Quenched free energy of a disordered three-state Potts ladder

Each site of an infinite two-leg ladder has one of three colours. A step adds a rung, with weight u if its colours agree or v if not, times x for each leg along which the colour repeats. Steps are independently of type A with (u, v) = (1, 4) or B with (u, v) = (4, 1), with probabilities 3/4 and 1/4, and x = 3 throughout. Bound γ = lim ⟨ln Z⟩/N = −βf per step.

Bounds are rounded outwards (lower ones down, upper ones up), as are the least and greatest ratios below. Gaps come from the printed numbers.

The state is the last rung, alike or unlike. From the old state (row) to the new (column), the transfer matrices are A = [11 56; 7 72] and B = [44 14; 28 18].

By Jensen, averaging Z itself bounds γ from above: (3/4)A + (1/4)B = [77 182; 49 234]/4 has the characteristic polynomial 4λ² − 311λ + 2275 and top eigenvalue (311 + √60321)/8 ≈ 69.5754, so γ ≤ 4.2425. Multiplying each type's matrix by some c > 0 only adds ⟨ln c⟩ to γ, but can improve this annealed bound (Morita). Annealing shifts the types' frequencies to 0.834 and 0.166, and c = (3, 5) counters that. It gives [319 574; 203 738]/4, with eigenvalue (1057 + √641649)/8 ≈ 232.2537, and subtracting (3/4) ln 3 + (1/4) ln 5 leaves γ ≤ 4.2216. Such weights on runs of 2, 3 and 4 steps give 4.2205635, 4.2205554 and 4.2205554. From below, ln Z is convex in the entries' logarithms, so each entry may be replaced by its geometric mean: [15.5563 39.5980; 9.89949 50.9117] has eigenvalue 59.7764, and γ ≥ 4.0906.

End the product of matrices with the column e = (1, 1), which doesn't change γ. A step M after the k steps W multiplies Z by a weighted mean of the ratios of WMe's components to We's, whatever came earlier. So the mean logarithms of the least and greatest ratio bound γ.
k = 0: Ae = (67, 79): 67 to 79; Be = (58, 46): 46 to 58. So (3/4) ln 67 + (1/4) ln 46 ≤ γ ≤ (3/4) ln 79 + (1/4) ln 58, or 4.110 ≤ γ ≤ 4.293.
k = 1: AAe = (5161, 6157): 5161/67 to 6157/79; ABe = (3214, 3718): 3718/79 to 3214/67; BAe = (4054, 3298): 2027/29 to 1649/23; BBe = (3196, 2452): 1226/23 to 1598/29. So (9/16) ln(5161/67) + (3/16) ln(3718/79) + (3/16) ln(2027/29) + (1/16) ln(1226/23) ≤ γ ≤ (9/16) ln(6157/79) + (3/16) ln(3214/67) + (3/16) ln(1649/23) + (1/16) ln(1598/29), or 4.210 ≤ γ ≤ 4.228.
k = 2: AAAe = (401563, 479431): 77.807 to 77.868; AABe = (243562, 290194): 47.132 to 47.193; ABAe = (229282, 265834): 71.338 to 71.500; ABBe = (172468, 198916): 53.500 to 53.662; BAAe = (313282, 255334): 77.277 to 77.421; BABe = (193468, 156916): 47.579 to 47.723; BBAe = (224548, 172876): 70.259 to 70.505; BBBe = (174952, 133624): 54.495 to 54.741. The unrounded ratios give 4.2196 ≤ γ ≤ 4.2213.
k = 3: AAAAe = (31265329, 37329973): 77.859 to 77.864; AAABe = (18930046, 22598902): 47.136 to 47.141; AABAe = (17408806, 20745022): 71.475 to 71.487; AABBe = (13036444, 15529228): 53.513 to 53.525; ABAAe = (17744806, 20577022): 77.392 to 77.406; ABABe = (10915444, 12652228): 47.594 to 47.608; ABBAe = (12151084, 14018908): 70.454 to 70.477; ABBBe = (9407416, 10845592): 54.523 to 54.546; BAAAe = (24380806, 19873522): 77.823 to 77.834; BAABe = (14779444, 12043228): 47.166 to 47.177; BABAe = (13810084, 11204908): 71.381 to 71.408; BABBe = (10373416, 8409592): 53.592 to 53.619; BBAAe = (17359084, 13367908): 77.306 to 77.327; BBABe = (10709416, 8241592): 47.673 to 47.694; BBBAe = (12300376, 9399112): 70.307 to 70.340; BBBBe = (9568624, 7303888): 54.660 to 54.693. The unrounded ratios give 4.22046 ≤ γ ≤ 4.22062.

Gaps are relative to the plain annealed bound's excess over the last row's midpoint, 0.0219.
k | sequences | γ ≥ | γ ≤ | gap | time
3 | 16 | 4.22046 | 4.22062 | 0.73% | <0.01 s
4 | 32 | 4.220546 | 4.220562 | 0.073% | <0.01 s
5 | 64 | 4.2205545 | 4.2205559 | 0.0064% | <0.01 s
6 | 128 | 4.22055523 | 4.22055537 | 0.00064% | <0.01 s

The periodic chain AABA grows at 4.2066 per step, below γ. Long pure stretches, with eigenvalues (83 + √5289)/2 and 31 + √561, give 4.2666, above γ.